Which importance score picks the best cubic operators

Example 1: the molecule H₂O₂S (SMILES OOS), in 6-31G

The molecule H₂O₂S (SMILES OOS, with its heavy atoms numbered from the left). Its nuclei are fixed at these points, in Å:
O1 0.08 0.318 −1.543
O2 0.082 −0.592 −0.43
S −0.107 0.102 1.03
H4 −0.769 0.159 −1.979
H5 1.186 0.407 1.276
We keep 20 electrons in 28 localized RHF/6-31G orbitals, and freeze 14 core electrons. Filled in Hartree–Fock: 1 = sp(O1), 2 = p(O1), 3 = σ(O1–O2), 4 = σ(O1–H4), 5 = sp(O2), 6 = p(O2), 7 = σ(O2–S), 8 = sp(S), 9 = p(S), 10 = σ(S–H5). Empty: 11 = σ*(O1–O2), 12 = σ*(O1–H4), 13 = σ*(O2–S), 14 = σ*(S–H5). Outer (empty, and beyond the valence shells): 15–18 = s, px, py, pz on O1; 19–22 = s, px, py, pz on O2; 23–26 = s, px, py, pz on S; 27 = s on H4; 28 = s on H5.

H is the Hamiltonian in these orbitals, defined by its integrals rounded to doubles, and E₀ is its lowest singlet energy, in this finite basis and not the continuum. Energies are in millihartree, measured from the Hartree–Fock energy, rounded to −548.13481 hartree. Hartree–Fock means the solution that our iterations reach, which need not be the lowest. Bounds are proved, rounding errors included, and other numbers are only computed. The bounds are rounded outwards, and the windows between them come from the printed numbers. A solve can stop short of its optimum, usually by under 0.1 millihartree, so two solves of the same program can differ slightly.

A lower bound L comes from a semidefinite program that writes H − L as a sum of squares, plus terms that vanish at this electron number and spin. The P, Q and G conditions supply the squares O†O in which O is a sum of terms a_p a_q (P), of terms a†_p a†_q (Q), or of terms a†_p a_q and a constant (G). The T2′ condition supplies (C + u)†(C + u) + (C + v)(C + v)†, whose three-body parts cancel. Here C is a sum of cubic terms a†_p a_q a_r, and u and v are sums of single annihilators. We use the doublet part of T2′, in which C has spin ½ and is a sum of terms E_pq a_r, where E_pq = a†_p↑ a_q↑ + a†_p↓ a_q↓. The dual program minimizes the energy over one- and two-electron density matrices that give the vanishing terms a zero mean and no allowed square a negative one. No real state need have these relaxed density matrices. A square's mean is a quadratic form in its coefficients, so each condition says that this form's matrix has no negative eigenvalue. To write it, we normal-order the terms with respect to Hartree–Fock, and count distinct products of spin-orbital operators as orthonormal.

An upper bound comes from a trial state, for which we try two or more choices of orbitals and starting point, suggested by a rough solve with T2′, and keep the most promising. Apart from the bound, we compute the state's second-order perturbation correction, from a random sample of its terms if there are too many to sum.

A selected-CI trial state of about 2 million determinants in localized orbitals gives E₀ ≤ −329.6, and second-order perturbation theory would lower its energy by 3.5. P, Q and G give E₀ ≥ −419.9, so the window between the bounds is 90.3 wide.

The whole T2′ matrix has rows for 28³ = 21952 index triples pqr. It gives E₀ ≥ −336.1, a window of 6.5. We now start from no triples, and add them in batches. In each round every score below proposes the remaining triples that it ranks highest, we solve with each proposal, and we keep the one that gains most. The batches' sizes are drawn at random, first as 2% to 4% of all triples and then as 45% to 90% of those that we have, and rounded to one figure. We stop once we have 97% of the whole matrix's gain, or when the next batch, before rounding, would take us past 70% of its triples. The triples pqr and prq go together, with the larger of their scores. We work out the scores with energies in hartree, and add 10⁻⁷ d_p d_q d_r to break ties. Here d_p is how far the trial state's occupation of p lies from Hartree–Fock's.
- least change: the least of d_p, d_q and d_r.
- median change: the median of d_p, d_q and d_r.
- product: d_p d_q d_r.
- occupied indices: how many of p, q and r are occupied in Hartree–Fock.
- occupied annihilators: how many of q and r are occupied in Hartree–Fock.
- integrals: the sum of (pq|sr)² over s ≠ r.
- eigenvectors: the squared coefficient of the triple in the ten lowest eigenvectors of the whole T2′ matrix at the present relaxed density matrices, each weighted by the size of its eigenvalue, and averaged over pqr and prq.

In order of the orbitals, d = 0.021, 0.022, 0.067, 0.027, 0.023, 0.023, 0.038, 0.021, 0.022, 0.030, 0.079, 0.026, 0.049, 0.035, 0.007, 0.010, 0.012, 0.008, 0.007, 0.016, 0.010, 0.005, 0.007, 0.005, 0.009, 0.005, 0.002, 0.002.

Before trying a change, we find the lowest and the fifth-lowest eigenvalue of the enlarged T2′ matrix at the present relaxed density matrices, in thousandths. A negative eigenvalue is a violation, and any above −0.05 is shown as 0. For each proposal we also give its two highest triples, and its commonest patterns. A pattern such as e†ff says that p is an empty valence orbital and q and r are filled, and o is outer.

Round 1, with a batch of at most 600 triples.
score | highest triples | patterns | lowest eigenvalue | fifth
least change | (11,11,11) (3,11,11) | f†fe 26%, e†fe 24%, f†ff 14% | −4.6 | −1.9
median change | (11,11,11) (3,11,11) | e†fe 16%, f†fe 13%, e†eo 11% | −4.9 | −1.8
product | (11,11,11) (11,11,3) | f†fe 25%, e†fe 24%, e†ff 13% | −6.5 | −3.1
occupied indices | (3,3,3) (3,7,3) | f†ff 100% | −1.4 | −0.2
occupied annihilators | (11,3,3) (3,3,3) | f†ff 56%, e†ff 40% | −1.1 | 0
integrals | (3,11,11) (11,11,3) | f†fo 16%, o†fo 13%, f†ff 13% | −5.7 | −3.0
eigenvectors | (11,11,3) (3,11,11) | f†ff 39%, f†fe 26%, e†fe 14% | −11.5 | −7.4
Gains (here and below, from the unrounded bounds), largest first: integrals 4.0, eigenvectors 3.4, product 0.32, median change 0.29, least change 0.28, occupied annihilators 0.02, occupied indices 0.01.
The best proposal makes 599 triples and gives E₀ ≥ −415.9, a window of 86.3.

Round 2, with a batch of at most 300 triples.
score | highest triples | patterns | lowest eigenvalue | fifth
least change | (13,11,11) (13,11,3) | f†fe 26%, e†fe 22%, f†ff 17% | −3.6 | −1.9
median change | (13,11,11) (7,11,11) | e†fe 16%, f†fe 15%, f†ee 10% | −4.4 | −2.2
product | (13,11,11) (13,11,3) | f†fe 27%, e†fe 25%, f†ee 14% | −4.8 | −2.8
occupied indices | (7,3,3) (3,10,3) | f†ff 100% | −3.8 | −1.7
occupied annihilators | (13,3,3) (7,3,3) | f†ff 49%, e†ff 49% | −5.0 | −1.9
integrals | (11,6,3) (4,27,12) | f†fo 15%, f†eo 10% | −3.6 | −2.0
eigenvectors | (9,9,3) (11,14,11) | f†ff 42%, f†fe 23%, e†fe 15% | −8.4 | −5.3
Gains, largest first: integrals 5.6, eigenvectors 4.8, median change 4.6, product 4.4, occupied annihilators 3.7, occupied indices 2.1, least change 1.9.
The best proposal makes 899 triples and gives E₀ ≥ −410.3, a window of 80.7.

Round 3, with a batch of at most 600 triples.
score | highest triples | patterns | lowest eigenvalue | fifth
least change | (13,11,11) (13,11,3) | f†fe 27%, e†fe 22%, f†ff 17% | −5.1 | −3.5
median change | (13,11,11) (7,11,11) | f†fe 17%, e†eo 13%, e†fe 12% | −5.6 | −3.6
product | (13,11,11) (13,11,3) | f†fe 30%, e†fe 20%, e†ff 15% | −7.2 | −4.4
occupied indices | (7,3,3) (3,10,3) | f†ff 100% | −4.6 | −2.9
occupied annihilators | (13,3,3) (7,3,3) | f†ff 54%, e†ff 41% | −8.7 | −3.2
integrals | (8,13,13) (27,27,16) | f†fo 19%, o†oo 12%, o†fo 10% | −4.7 | −2.7
eigenvectors | (9,9,3) (9,9,6) | f†ff 40%, f†fe 27%, e†fe 12% | −11.6 | −8.2
Gains, largest first: eigenvectors 11.4, occupied annihilators 9.1, integrals 9.1, median change 7.5, product 7.5, least change 5.6, occupied indices 4.0.
The best proposal makes 1499 triples and gives E₀ ≥ −398.9, a window of 69.3.

Round 4, with a batch of at most 1000 triples.
score | highest triples | patterns | lowest eigenvalue | fifth
least change | (7,11,11) (7,3,3) | f†fe 29%, f†ff 25%, e†ff 19% | −4.1 | −2.7
median change | (7,11,11) (10,11,11) | f†fe 12%, o†fe 11% | −4.0 | −2.7
product | (7,11,11) (10,11,11) | f†fe 25%, f†ff 17%, e†ff 16% | −4.0 | −3.0
occupied indices | (7,3,3) (10,3,3) | f†ff 67%, f†fe 19%, e†ff 12% | −3.4 | −2.3
occupied annihilators | (7,3,3) (11,10,3) | f†ff 52%, e†ff 33%, o†ff 15% | −5.5 | −3.1
integrals | (27,27,16) (4,19,4) | o†fo 19%, f†fo 17%, o†oo 13% | −4.6 | −3.2
eigenvectors | (9,9,4) (6,6,4) | f†ff 24%, e†fo 16%, f†fe 14% | −6.5 | −4.1
Gains, largest first: integrals 17.5, eigenvectors 12.6, occupied annihilators 10.6, product 8.9, median change 8.4, least change 7.0, occupied indices 5.9.
The best proposal makes 2499 triples and gives E₀ ≥ −381.4, a window of 51.8.

Round 5, with a batch of at most 1000 triples.
score | highest triples | patterns | lowest eigenvalue | fifth
least change | (3,14,11) (11,14,3) | f†fe 30%, f†ff 24%, e†ff 20% | −3.8 | −2.2
median change | (10,11,11) (12,11,11) | f†fe 14% | −3.2 | −2.3
product | (10,11,11) (3,14,11) | f†fe 26%, f†ff 18%, e†ff 17% | −3.8 | −2.8
occupied indices | (10,3,3) (4,3,3) | f†ff 65%, f†fe 21%, e†ff 14% | −3.2 | −2.0
occupied annihilators | (11,10,3) (14,3,3) | f†ff 52%, e†ff 34%, o†ff 14% | −4.6 | −3.0
integrals | (3,27,11) (11,27,3) | o†oo 16%, o†fo 13%, f†fo 12% | −4.0 | −2.5
eigenvectors | (4,10,4) (20,11,11) | f†ff 29%, f†fe 22%, e†fo 16% | −4.4 | −2.8
Gains, largest first: integrals 13.6, occupied annihilators 12.1, product 10.4, eigenvectors 8.6, least change 8.2, median change 8.0, occupied indices 6.9.
The best proposal makes 3498 triples and gives E₀ ≥ −367.7, a window of 38.1.

Round 6, with a batch of at most 2000 triples.
score | highest triples | patterns | lowest eigenvalue | fifth
least change | (14,11,3) (14,3,3) | f†ff 31%, f†fe 25%, e†ff 16% | −3.7 | −3.1
median change | (10,11,11) (8,11,11) | f†fe 13%, o†fe 11%, f†ff 11% | −3.3 | −2.4
product | (10,11,11) (14,11,3) | f†fe 20%, f†ff 17%, e†ff 13% | −3.7 | −2.9
occupied indices | (10,3,3) (8,3,3) | f†ff 31%, f†fe 25%, f†fo 18% | −4.0 | −2.6
occupied annihilators | (11,10,3) (14,3,3) | o†ff 53%, f†ff 31%, e†ff 16% | −6.5 | −3.7
integrals | (8,24,9) (24,9,8) | o†fo 17%, o†oo 15%, f†fo 13% | −3.3 | −2.4
eigenvectors | (6,7,3) (4,10,4) | f†ff 22%, e†fo 20%, f†fe 17% | −3.5 | −2.8
Gains, largest first: occupied annihilators 19.0, integrals 13.5, occupied indices 11.2, least change 11.0, product 10.9, median change 7.8, eigenvectors 7.5.
The best proposal makes 5498 triples and gives E₀ ≥ −348.8, a window of 19.2.

Round 7, with a batch of at most 3000 triples.
score | highest triples | patterns | lowest eigenvalue | fifth
least change | (14,11,3) (13,14,11) | f†fo 22%, f†fe 17% | −1.6 | −1.3
median change | (10,11,11) (8,11,11) | f†fo 16%, o†fe 15%, f†eo 15% | −1.5 | −1.2
product | (10,11,11) (14,11,3) | f†fe 17%, f†fo 16%, f†eo 14% | −1.9 | −1.5
occupied indices | (3,11,10) (10,11,3) | f†fo 78%, f†fe 17% | −1.0 | −0.6
occupied annihilators | (24,9,9) (22,9,2) | f†fo 30%, o†fe 20%, e†fo 19% | −1.9 | −1.5
integrals | (8,24,9) (24,9,8) | o†fo 20%, o†oo 16%, f†fo 13% | −1.9 | −1.6
eigenvectors | (25,13,13) (13,25,9) | o†fo 31%, e†fo 22%, o†eo 18% | −2.4 | −1.8
Gains, largest first: integrals 7.7, occupied annihilators 5.7, product 5.4, eigenvectors 5.2, median change 4.4, least change 4.0, occupied indices 3.4.
The best proposal makes 8498 triples and gives E₀ ≥ −341.1, a window of 11.5.

Round 8, with a batch of at most 4000 triples.
score | highest triples | patterns | lowest eigenvalue | fifth
least change | (14,11,3) (11,14,7) | f†fo 24%, o†fo 12%, f†fe 11% | −0.9 | −0.6
median change | (10,11,11) (8,11,11) | f†fo 29%, o†fe 15%, e†fo 14% | −0.9 | −0.8
product | (10,11,11) (14,11,3) | f†fo 26%, o†fe 14%, e†fo 13% | −1.0 | −0.8
occupied indices | (10,11,3) (8,11,3) | f†fo 49%, f†fe 11%, o†fe 10% | −0.9 | −0.7
occupied annihilators | (22,9,2) (26,2,1) | f†fo 39%, o†fe 17%, e†fo 16% | −1.1 | −0.8
integrals | (13,25,11) (25,13,11) | o†fo 21%, o†oo 13%, f†fo 12% | −1.0 | −0.8
eigenvectors | (11,26,7) (13,18,1) | o†fo 40%, o†eo 17%, e†fo 17% | −1.2 | −0.8
Gains, largest first: integrals 3.5, median change 3.0, occupied indices 2.8, product 2.6, occupied annihilators 2.4, least change 2.0, eigenvectors 2.0.
The best proposal makes 12498 triples and gives E₀ ≥ −337.6, a window of 8.0.

So 57% of the triples gain 82.3 of the possible 83.8, or 98%.

Example 2: hydroxylamine with the three bonds at N in one plane, in 6-31G

The definitions and methods carry over from above, with every symbol now referring to this example.

Hydroxylamine (H₃NO, SMILES NO), with the three bonds at N in one plane. Its nuclei are fixed at these points, in Å:
N −0.676 0.007 0
O 0.75 −0.117 0
H3 −1.173 0.05 0.89
H4 −1.173 0.05 −0.89
H5 1.081 0.791 0
We keep 14 electrons in 22 localized RHF/6-31G orbitals, and freeze 4 core electrons. Filled in Hartree–Fock: 1 = p(N), 2 = σ(N–O), 3 = σ(N–H3), 4 = σ(N–H4), 5 = sp(O), 6 = pz(O), 7 = σ(O–H5). Empty: 8 = σ*(N–O), 9 = σ*(N–H3), 10 = σ*(N–H4), 11 = σ*(O–H5). Outer (empty, and beyond the valence shells): 12–15 = s, px, py, pz on N; 16–19 = s, px, py, pz on O; 20 = s on H3; 21 = s on H4; 22 = s on H5.

Energies are in millihartree, measured from the Hartree–Fock energy, rounded to −130.90730 hartree.

A selected-CI trial state of about 1 million determinants in localized orbitals gives E₀ ≤ −254.5, and second-order perturbation theory would lower its energy by 0.58. P, Q and G give E₀ ≥ −311.2, so the window between the bounds is 56.7 wide.

The whole T2′ matrix has rows for 22³ = 10648 index triples pqr. It gives E₀ ≥ −256.7, a window of 2.2. We now start from no triples, and add them in batches. Here d_p is how far the trial state's occupation of p lies from Hartree–Fock's, and Γ_ps,qr = Σ_στ ⟨a†_pσ a†_sτ a_rτ a_qσ⟩ is the two-electron density matrix.
- relaxed Γ: the sum of Γ_ps,qr² over s in the present relaxed density matrices, for p and s different from q and r.
- trial Γ: the sum of Γ_ps,qr² over s in the trial state, for p and s different from q and r.
- discrepancy: the sum over s of the squared difference between the present relaxed Γ_ps,qr and the trial state's.
- weighted eigenvectors: the triple's diagonal element in the whole T2′ matrix at the present relaxed density matrices, times its squared coefficient in the ten lowest eigenvectors, each weighted by the size of its eigenvalue, and averaged over pqr and prq.
- random: a random number.

In order of the orbitals, d = 0.026, 0.048, 0.026, 0.026, 0.020, 0.021, 0.028, 0.050, 0.024, 0.024, 0.026, 0.003, 0.004, 0.019, 0.004, 0.007, 0.005, 0.008, 0.017, 0.002, 0.002, 0.002.

Round 1, with a batch of at most 400 triples.
score | highest triples | patterns | lowest eigenvalue | fifth
occupied annihilators | (8,2,2) (2,2,2) | f†ff 57%, e†ff 36% | −4.4 | −0.6
relaxed Γ | (8,2,2) (2,8,8) | e†ff 26%, f†eo 24%, o†ff 22% | −10.2 | −5.6
trial Γ | (2,8,8) (8,2,2) | f†eo 23%, o†ff 22%, e†ff 16% | −8.3 | −4.5
discrepancy | (8,4,3) (5,5,1) | e†ff 27%, f†ff 20%, f†eo 14% | −11.4 | −6.1
weighted eigenvectors | (8,2,2) (2,8,8) | f†ee 15%, f†eo 15%, e†ff 15% | −15.1 | −9.9
random | (12,14,12) (8,12,9) | o†oo 14%, o†fo 14%, f†fo 12% | 0 | 0
Gains (here and below, from the unrounded bounds), largest first: weighted eigenvectors 11.8, relaxed Γ 8.5, trial Γ 6.8, discrepancy 5.4, occupied annihilators 1.1, random 0.00.
The best proposal makes 400 triples and gives E₀ ≥ −299.4, a window of 44.9.

Round 2, with a batch of at most 300 triples.
score | highest triples | patterns | lowest eigenvalue | fifth
occupied annihilators | (2,7,2) (7,2,2) | f†ff 63%, e†ff 29% | −2.3 | −1.5
relaxed Γ | (14,1,1) (8,2,1) | o†ff 35%, f†eo 25%, e†ff 19% | −4.1 | −3.1
trial Γ | (14,1,1) (9,3,1) | f†eo 29%, o†ff 26%, e†ff 13% | −4.6 | −2.6
discrepancy | (5,5,1) (4,4,1) | o†ff 22%, f†eo 22%, e†ff 20% | −4.8 | −2.6
weighted eigenvectors | (22,7,7) (2,18,8) | f†eo 30%, f†ff 17%, o†ff 16% | −6.6 | −3.8
random | (2,18,8) (16,21,5) | o†fo 15%, f†fo 13%, o†oo 11% | −1.4 | −0.6
Gains, largest first: weighted eigenvectors 11.3, relaxed Γ 10.9, trial Γ 10.4, discrepancy 7.0, occupied annihilators 2.5, random 1.4.
The best proposal makes 699 triples and gives E₀ ≥ −288.0, a window of 33.5.

Round 3, with a batch of at most 500 triples.
score | highest triples | patterns | lowest eigenvalue | fifth
occupied annihilators | (7,2,2) (4,2,2) | f†ff 50%, o†ff 28%, e†ff 22% | −2.3 | −1.2
relaxed Γ | (16,6,6) (13,2,1) | o†ff 31%, f†eo 28%, f†oo 13% | −3.0 | −2.0
trial Γ | (13,2,1) (17,6,5) | f†eo 24%, o†ff 24%, f†oo 15% | −2.4 | −1.6
discrepancy | (5,6,5) (3,3,1) | o†ff 35%, f†eo 26%, f†oo 13% | −2.9 | −1.7
weighted eigenvectors | (13,2,2) (6,18,18) | f†eo 18%, f†oo 15%, e†fe 11% | −3.5 | −3.0
random | (7,20,2) (14,5,2) | o†fo 19%, f†fo 13%, o†eo 10% | −0.9 | −0.6
Gains, largest first: relaxed Γ 10.3, trial Γ 10.0, weighted eigenvectors 9.4, discrepancy 7.5, occupied annihilators 4.5, random 2.1.
The best proposal makes 1199 triples and gives E₀ ≥ −277.7, a window of 23.2.

Round 4, with a batch of at most 1000 triples.
score | highest triples | patterns | lowest eigenvalue | fifth
occupied annihilators | (7,2,2) (4,2,2) | o†ff 29%, f†ff 25%, f†fe 19% | −2.8 | −2.0
relaxed Γ | (19,6,1) (2,15,15) | f†oo 31%, o†ff 24%, f†eo 21% | −1.9 | −1.6
trial Γ | (5,16,2) (7,19,16) | f†oo 25%, f†eo 19%, o†ff 18% | −2.1 | −1.5
discrepancy | (3,3,1) (4,4,1) | o†ff 24%, f†oo 22%, f†eo 17% | −2.3 | −1.8
weighted eigenvectors | (2,6,6) (6,8,2) | f†ff 17%, f†fe 13%, f†fo 12% | −4.1 | −3.7
random | (15,20,8) (14,12,7) | o†fo 19%, o†oo 12%, f†fo 10% | −1.3 | −1.0
Gains, largest first: weighted eigenvectors 10.6, trial Γ 7.6, discrepancy 6.8, relaxed Γ 6.6, occupied annihilators 6.3, random 3.5.
The best proposal makes 2199 triples and gives E₀ ≥ −267.1, a window of 12.6.

Round 5, with a batch of at most 2000 triples.
score | highest triples | patterns | lowest eigenvalue | fifth
occupied annihilators | (5,2,2) (11,4,2) | f†fo 26%, e†fo 16%, o†fe 15% | −1.5 | −1.1
relaxed Γ | (7,19,13) (10,2,1) | f†oo 29%, o†ff 12%, f†eo 12% | −1.6 | −1.2
trial Γ | (5,16,6) (5,16,7) | f†oo 25%, f†fo 14%, o†ff 12% | −1.4 | −1.2
discrepancy | (7,19,13) (6,18,11) | f†oo 28%, f†fo 14%, o†ff 12% | −1.7 | −1.3
weighted eigenvectors | (1,4,3) (6,7,5) | o†fo 14%, f†fo 13% | −2.2 | −1.9
random | (4,19,18) (22,22,10) | o†fo 21%, o†oo 17%, o†eo 11% | −1.0 | −0.9
Gains, largest first: weighted eigenvectors 7.6, discrepancy 6.3, trial Γ 5.9, relaxed Γ 5.7, occupied annihilators 4.8, random 3.8.
The best proposal makes 4199 triples and gives E₀ ≥ −259.5, a window of 5.0.

Round 6, with a batch of at most 3000 triples.
score | highest triples | patterns | lowest eigenvalue | fifth
occupied annihilators | (9,7,2) (10,7,2) | o†fo 39%, f†fo 23%, e†fo 14% | −0.6 | −0.5
relaxed Γ | (5,16,6) (5,18,6) | o†fo 20%, f†fo 16%, f†oo 14% | −0.6 | −0.5
trial Γ | (5,16,6) (5,18,6) | o†fo 20%, f†fo 17%, f†oo 13% | −0.6 | −0.4
discrepancy | (18,7,3) (18,7,4) | o†fo 24%, f†oo 14%, f†fo 13% | −0.6 | −0.5
weighted eigenvectors | (11,15,7) (16,19,8) | o†fo 22%, o†eo 14%, e†fo 12% | −0.7 | −0.6
random | (9,22,8) (15,12,10) | o†fo 21%, o†oo 19%, o†eo 14% | −0.5 | −0.4
Gains, largest first: weighted eigenvectors 2.4, discrepancy 2.3, relaxed Γ 2.2, trial Γ 2.1, occupied annihilators 2.0, random 1.6.
The best proposal makes 7199 triples and gives E₀ ≥ −257.1, a window of 2.6.

So 68% of the triples gain 54.1 of the possible 54.5, or 99%.